Grand potential of free fermions on a three-dimensional net with coordination 4 and 6 at T = 1/2

The infinite net has sites A, B, C and D in each cell (r₁,r₂,r₃). The bonds are A–B, A–B(1,0,0), A–C, A–C(0,0,−1), B–C(0,1,0), B–C(0,1,−1), B–D, B–D(0,0,−1), C–D, C–D(1,0,0) and their translates, where a bare letter means cell 0. Spinless fermions hop with the one-particle matrix h, whose elements are −1 on every bond, with site energies 2 on A, D and 0 on B, C measured from the chemical potential. With Boltzmann's constant 1, bound W = 1/2 − T ln 2 − Ω, where Ω is the grand potential per site.

Bounds are rounded outwards (lower ones down, upper ones up), and the gaps between them come from the printed numbers.

Over h's eigenvalues ε, Ω = ⟨ε⟩/2 − T⟨ln 2cosh(ε/2T)⟩. So W is the mean of g(x) = (1/2) ln cosh(√x) over the spectrum of x = h². As a sum of T ln(1 + x/ν²) over Matsubara frequencies ν, g has derivatives of alternating sign. The largest absolute row sum of h is 6, so x ≤ 36.

Summing the squares in a row of hᵏ gives the diagonal of h²ᵏ.
At A and D, h²: 2² + 4×1² = 8; h⁴: 8² + 9×2² + 10×1² = 110; h⁶: 24² + 2×16² + 2×15² + 4×8² + 9×4² + 6×3² + 14×2² + 16×1² = 2064.
At B and C, h²: 6×1² = 6; h⁴: 6² + 11×2² + 8×1² = 88; h⁶: 2×16² + 2×15² + 2×13² + 8² + 13×4² + 6×3² + 24×2² + 2×1² = 1724.

For k = 0, 1, …, the moments mₖ = ⟨xᵏ⟩ begin 1, 7, 99, 1894, 42963, 1080552, 29089890, 821395988. The means of (36 − x)xᵏ begin 29, 153, 1670, 25221, 466116, 9809982.

A Gauss, Radau or Lobatto rule replaces the spectrum by a few weighted nodes with the same moments up to order K, fixing none, one or both ends of x's range as nodes. The others are the roots of a polynomial that is orthogonal under the weight which vanishes at those ends. The rule integrates a Hermite interpolant of g, whose remainder has one sign, so rules with a node at 0 give lower bounds and the others upper bounds.
K = 1: Lobatto gives (29/36) g(0) + (7/36) g(36), so W ≥ 0.515.
   Gauss gives g(7), so W ≤ 0.979.
K = 2: Radau gives (50/99) g(0) + (49/99) g(99/7), so W ≥ 0.759.
   Radau gives (841/891) g(153/29) + (50/891) g(36) ≈ 0.762 + 0.149, so W ≤ 0.911.
K = 3: Lobatto gives 0.4162 g(0) + 0.5588 g(1670/153) + 0.02502 g(36) ≈ 0 + 0.730 + 0.066, so W ≥ 0.796.
   Gauss, from the roots of 50x² − 1201x + 3457, gives 0.78906 g(3.3440) + 0.2109 g(20.68) ≈ 0.4580 + 0.4065, so W ≤ 0.865.
K = 4: Radau, from the roots of 3457x² − 113235x + 666101, gives 0.3238 g(0) + 0.572461 g(7.68596) + 0.1037 g(25.07) ≈ 0 + 0.5962 + 0.2237, so W ≥ 0.819.
   Radau, from the roots of 25021x² − 475899x + 1069913, gives 0.70044 g(2.6050) + 0.28638 g(16.415) + 0.01318 g(36) ≈ 0.33611 + 0.48093 + 0.03497, so W ≤ 0.853.
K = 5: Lobatto, from the roots of x² − 27.2888x + 133.015, gives 0.2824 g(0) + 0.55817 g(6.3537) + 0.15175 g(20.935) + 0.007682 g(36) ≈ 0 + 0.5118 + 0.2946 + 0.0204, so W ≥ 0.826.
   Gauss, from the roots of 215699x³ − 8976595x² + 87471036x − 132148253, gives 0.5826 g(1.844) + 0.3580 g(11.93) + 0.05942 g(27.84) ≈ 0.2123 + 0.4944 + 0.1362, so W ≤ 0.843.

Gaps are relative to the last row's midpoint, W ≈ 0.834, and some odd K are skipped.
K | W ≥ | W ≤ | gap/W
6 | 0.8308 | 0.8392 | 1.0%
7 | 0.8322 | 0.8365 | 0.52%
8 | 0.8331 | 0.8355 | 0.29%
10 | 0.83385 | 0.83452 | 0.080%
12 | 0.83409 | 0.83430 | 0.025%
14 | 0.834165 | 0.834227 | 0.0074%
These rules and 14 exact moments took 0.6 s. The high-temperature series begins 7/4 − 33/8 + 947/45 − 243457/1680 ≈ −126.2, with growing terms. Over a range of T, K = 8 gives:
T | W ≥ | W ≤
2 | 0.387658 | 0.387659
1 | 0.621603 | 0.621643
1/2 | 0.8331 | 0.8355
1/4 | 0.965 | 0.981
1/8 | 1.034 | 1.065

Now reverse the hopping's sign on the C–D(1,0,0) bonds.
At A and D, h²: 2² + 4×1² = 8; h⁴: 8² + 7×2² + 10×1² = 102; h⁶: 24² + 15² + 2×14² + 11² + 2×8² + 7×4² + 2×3² + 14×2² + 20×1² = 1648.
At B and C, h²: 6×1² = 6; h⁴: 6² + 9×2² + 8×1² = 80; h⁶: 15² + 2×14² + 2×13² + 11² + 8² + 7×4² + 2×3² + 18×2² + 6×1² = 1348.
The moments become 1, 7, 91, 1498, 28403, 587072, …, first differing at m₂. With the same K for both models, it takes K = 7 to prove that this lowers Ω, by W ≥ 0.8396 against the old bound, W ≤ 0.8365.